Quantum free energy of a double well coupled to two oscillators at T = 1/2

With ħ and Boltzmann's constant 1, H = (p_x² + p_y² + p_z²)/2 + V on the whole of space, and V = −x² + (9/2)(−(1/2)x + z)² + (1/2)(−(1/4)x + y)² + x⁴. Bound F = −T ln Z, where Z = tr e^(−H/T).

Bounds are rounded outwards (lower ones down, upper ones up), and the gaps between them come from the printed numbers, unless stated otherwise.

Expanded, V = x⁴ + (5/32)x² − (1/4)xy − (9/2)xz + (1/2)y² + (9/2)z².

Take a Gaussian state centred at 0 with covariances [11/30, 1/15, 2/15; 1/15, 2/3, 1/30; 2/15, 1/30, 7/30] in position and [1, 0, −5/12; 0, 2/3, 0; −5/12, 0, 17/12] in momentum. By Wick, ⟨x⁴⟩ = 121/300, ⟨x²⟩ = 11/30, ⟨xy⟩ = 1/15, ⟨xz⟩ = 2/15, ⟨y²⟩ = 2/3 and ⟨z²⟩ = 7/30, so ⟨H⟩ = 37/24 + 121/300 + 11/192 − 1/60 − 3/5 + 1/3 + 21/20 = 13291/4800. The covariances' product has eigenvalues (n + ½)² = 0.25237, 0.31283, 0.46536, and those Bose occupations give the entropy S = Σ[(n + 1)ln(n + 1) − n ln n] ≈ 0.7533. Any state has ⟨H⟩ − TS ≥ F (Gibbs–Bogoliubov), so F ≤ 2.3924.

Oscillator states |n,m,l⟩ of frequencies 2, 1 and 3 have ⟨H⟩ = (3/8)n² + (93/64)n + m + 3l + 349/128, whose lowest values are 2.727, 3.727, 4.555, 4.727, 5.555, 5.727, 5.727. By Peierls's inequality their Boltzmann factors sum to at most Z, so all those with n, m, l ≤ 9 together give F ≤ 2.6398.

From below, V = (53/32)x² − (1/4)xy − (9/2)xz + (1/2)y² + (9/2)z² − 9/16 + P with P = (x² − 3/4)² ≥ 0. Dropping P lowers every level, and leaves a harmonic well with floor −9/16, Hessian [53/16, −1/4, −9/2; −1/4, 1, 0; −9/2, 0, 9] and ω² = 0.68173, 1.14989, 11.48088. The floor plus Σ T ln(2 sinh(ω/2T)), about −0.56250 + 0.30637 + 0.47389 + 1.69360, gives F ≥ 1.9113.

Another split, picked for its gap in a larger basis, is V = (133/32)x² − (1/4)xy − (9/2)xz + (1/2)y² + (9/2)z² − 4 + P with P = (x² − 2)². Now keep P, and let Π project on the harmonic well's states of few quanta. The levels of ΠHΠ bound F from above. Replacing P by the smaller PΠ(ΠPΠ)⁻¹ΠP (Bazley–Fox) bounds it from below, and changes only finitely many harmonic levels, so the rest sum exactly. Gaps are relative to the estimated mean energy above V's minimum, Δ ≈ 3.00.
quanta | states | F ≥ | F ≤ | gap/Δ | time
1 | 4 | 1.118 | 2.554 | 48% | 0.01 s
2 | 10 | 1.889 | 2.386 | 17% | 0.01 s
3 | 20 | 2.247 | 2.350 | 3.4% | 0.02 s
4 | 35 | 2.325 | 2.345 | 0.67% | 0.03 s
6 | 84 | 2.3395 | 2.3407 | 0.040% | 0.1 s
8 | 165 | 2.33993 | 2.34005 | 0.0040% | 0.3 s
11 | 364 | 2.3399547 | 2.3399618 | 0.00024% | 1 s
14 | 680 | 2.3399558 | 2.3399563 | 1.7×10⁻⁵% | 4 s
With 35 states the first levels lie in [2.470, 2.473], [3.403, 3.411], [3.63, 3.65], [4.29, 4.37], [4.35, 4.67], [4.65, 5.28], [5.14, 5.54]. With the first split, 84 states would leave an unrounded gap of 0.69% of Δ. That split's harmonic bound beats the first row's lower bound.

These are the bounds on F over a range of temperatures, with each simple method's parameters chosen anew.
T | harmonic: F ≥ | 680 states | Gaussian: F ≤ | Peierls: F ≤
1 | 1.072 | [1.630, 1.631] | 1.730 | 2.057
1/2 | 1.911 | [2.339, 2.340] | 2.393 | 2.640
1/4 | 2.093 | [2.462, 2.463] | 2.500 | 2.722
1/8 | 2.116 | [2.470, 2.471] | 2.505 | 2.725